Bottom of the lowest band, from local energies, in a hexagonal lattice with space group P6₃/mcm

A particle in the infinite continuum has H = −∇² + V, where

V = −3 C₁ − 3 C₂
C₁ = [cos x + cos y + cos(x − y)] cos 2z
C₂ = [sin(2x − y) − sin(x − 2y) − sin(x + y)] sin z

The coordinates are the phases bᵢ·r of the cell's reciprocal basis, so ∇² = ∂x² + ∂x∂y + ∂y² + 0.5∂z², with energies in units of ħ²b₁²/2m. Reciprocal vectors G = (h, j, l) have integer entries, and |G|² = h² + hj + j² + 0.5l². Bound the least energy E₀, which is measured from V's mean.

Bounds are rounded outwards (lower ones down, upper ones up). Percentages come from the printed numbers.

Term by term V ≥ −(3×3 + 3×3) = −18, and subdividing the cell proves V ≥ v = −9.01. To improve on E₀ ≥ −9.01, write H = (∇ + ∇S)†·(∇ + ∇S) + ε, with S real and periodic. Here ε = V + ∇²S − |∇S|² is the local energy of exp(−S). The first term is nonnegative and annihilates exp(−S), so min ε ≤ E₀ ≤ max ε (Barta).

Build S from C₁ and C₂. Each symmetrized wave C below has −∇²C = tC, so its coefficient in ∇Cᵢ·∇Cⱼ is that in CᵢCⱼ times (tᵢ + tⱼ − t)/2.

wave | t | size at most
C₁ | 3 | 3
C₂ | 3.5 | 3
C₃ = cos x + cos y + cos(x − y) | 1 | 3
C₄ = cos 2z | 2 | 1
C₅ = cos(2x − y) + cos(x − 2y) + cos(x + y) | 3 | 3
C₆ = cos 2x + cos 2y + cos(2x − 2y) | 4 | 3
C₇ = [cos(2x − y) + cos(x − 2y) + cos(x + y)] cos 2z | 5 | 3
C₈ = [sin(3x − 2y) + sin(3x − y) − sin(2x − 3y) − sin(2x + y) − sin(x − 3y) − sin(x + 2y)] sin z | 7.5 | 6
C₉ = cos 4z | 8 | 1
C₁₀ = cos 3x + cos 3y + cos(3x − 3y) | 9 | 3
C₁₁ = [cos x + cos y + cos(x − y)] cos 4z | 9 | 3
C₁₂ = [cos 3x + cos 3y + cos(3x − 3y)] cos 2z | 11 | 3
C₁₃ = [cos(2x − y) + cos(x − 2y) + cos(x + y)] cos 4z | 11 | 3
C₁₄ = [sin(3x − 2y) + sin(3x − y) − sin(2x − 3y) − sin(2x + y) − sin(x − 3y) − sin(x + 2y)] sin 3z | 11.5 | 6
C₁₅ = cos(4x − 2y) + cos(2x − 4y) + cos(2x + 2y) | 12 | 3
C₁₆ = [cos 2x + cos 2y + cos(2x − 2y)] cos 4z | 12 | 3
C₁₇ = [cos(4x − 2y) + cos(2x − 4y) + cos(2x + 2y)] cos 2z | 14 | 3

C₁² = 3/4 + (1/2) C₃ + (1/2) C₅ + (1/4) C₆ + (3/4) C₉ + (1/2) C₁₁ + (1/2) C₁₃ + (1/4) C₁₆, so |∇C₁|² = 9/4 + (5/4) C₃ + (3/4) C₅ + (1/4) C₆ − (3/4) C₉ − (3/4) C₁₁ − (5/4) C₁₃ − (3/4) C₁₆
C₁C₂ = −(1/4) C₈ + (1/4) C₁₄, so ∇C₁·∇C₂ = (1/8) C₈ − (5/8) C₁₄
C₂² = 3/4 − (3/4) C₄ − (1/2) C₅ + (1/2) C₇ + (1/2) C₁₀ − (1/2) C₁₂ − (1/4) C₁₅ + (1/4) C₁₇, so |∇C₂|² = 21/8 − (15/8) C₄ − C₅ + (1/2) C₇ − (1/2) C₁₀ + C₁₂ + (5/8) C₁₅ − (7/8) C₁₇

For S = s₁C₁ + s₂C₂, ε has mean −2.25 s₁² − 2.625 s₂², and its terms include C₁ times −3 − 3 s₁ and C₂ times −3 − 3.5 s₂.

The coefficients −1 and −6/7 would make ∇²S cancel V. Tuned for a term-by-term estimate, S = −0.26 C₁ − 0.23 C₂ gives
ε = −0.2909625 − 2.22 C₁ − 2.195 C₂ − 0.0845 C₃ + 0.0991875 C₄ + 0.0022 C₅ − 0.0169 C₆ − 0.02645 C₇ − 0.01495 C₈ + 0.0507 C₉ + 0.02645 C₁₀ + 0.0507 C₁₁ − 0.0529 C₁₂ + 0.0845 C₁₃ + 0.07475 C₁₄ − 0.0330625 C₁₅ + 0.0507 C₁₆ + 0.0462875 C₁₇.
The waves add up to at most 15.358 in size, so E₀ ≥ −15.65, which is no better than v.

Tuned for the true minimum, S = −0.43 C₁ − 0.34 C₂ gives
ε = −0.719475 − 1.71 C₁ − 1.81 C₂ − 0.231125 C₃ + 0.21675 C₄ − 0.023075 C₅ − 0.046225 C₆ − 0.0578 C₇ − 0.03655 C₈ + 0.138675 C₉ + 0.0578 C₁₀ + 0.138675 C₁₁ − 0.1156 C₁₂ + 0.231125 C₁₃ + 0.18275 C₁₄ − 0.07225 C₁₅ + 0.138675 C₁₆ + 0.10115 C₁₇.
At (0, 0, 0), ε ≈ −5.13, and subdivision proves −5.31 ≤ ε ≤ 5.4 everywhere.

Since min ε is concave in S, it can be maximized numerically, and then proved by subdivision. The listed waves join S in order of their terms' sizes in the last ε above. The shortfall is measured from the upper end of −3.590 ≤ E₀ ≤ −3.589, which Ritz's method and a Schur complement give in 688 fully symmetric functions (the ground state is positive, so it has that symmetry).

waves in S | rounded coefficients of C₁, C₂ | E₀ ≥ | relative shortfall | time
C₁ and C₂ | −0.43, −0.35 | −5.31 | 48% | 0.2 s
+ C₃, C₁₄ | −0.45, −0.40 | −4.65 | 30% | 2.1 s
+ C₁₁, C₁₃, C₁₆ | −0.57, −0.43 | −4.36 | 21% | 4.2 s
+ C₄, C₈, C₁₂, C₁₅, C₁₇ | −0.64, −0.49 | −3.85 | 7.3% | 0.7 s
+ C₅, C₆, C₇, C₉, C₁₀ | −0.67, −0.47 | −3.79 | 5.6% | 0.8 s

The dual of the first row minimizes the energy over densities subject only to the uncertainty relation ⟨−∇²⟩ ≥ (9/4) ⟨C₁⟩²/⟨9/4 + (5/4) C₃ + (3/4) C₅ + (1/4) C₆ − (3/4) C₉ − (3/4) C₁₁ − (5/4) C₁₃ − (3/4) C₁₆⟩ and those for other mixtures of C₁ and C₂. These means are uncertified:

mean of | relaxed density | ground state
C₁ | 2.3 | 1.9
C₂ | 0 | 0.053
−∇² | 1.5 | 2.3

Second-order perturbation theory gives −3²×(3/4)/3 − 3²×(3/4)/3.5 ≈ −4.179, which is provably too low, by about 16% of |E₀|.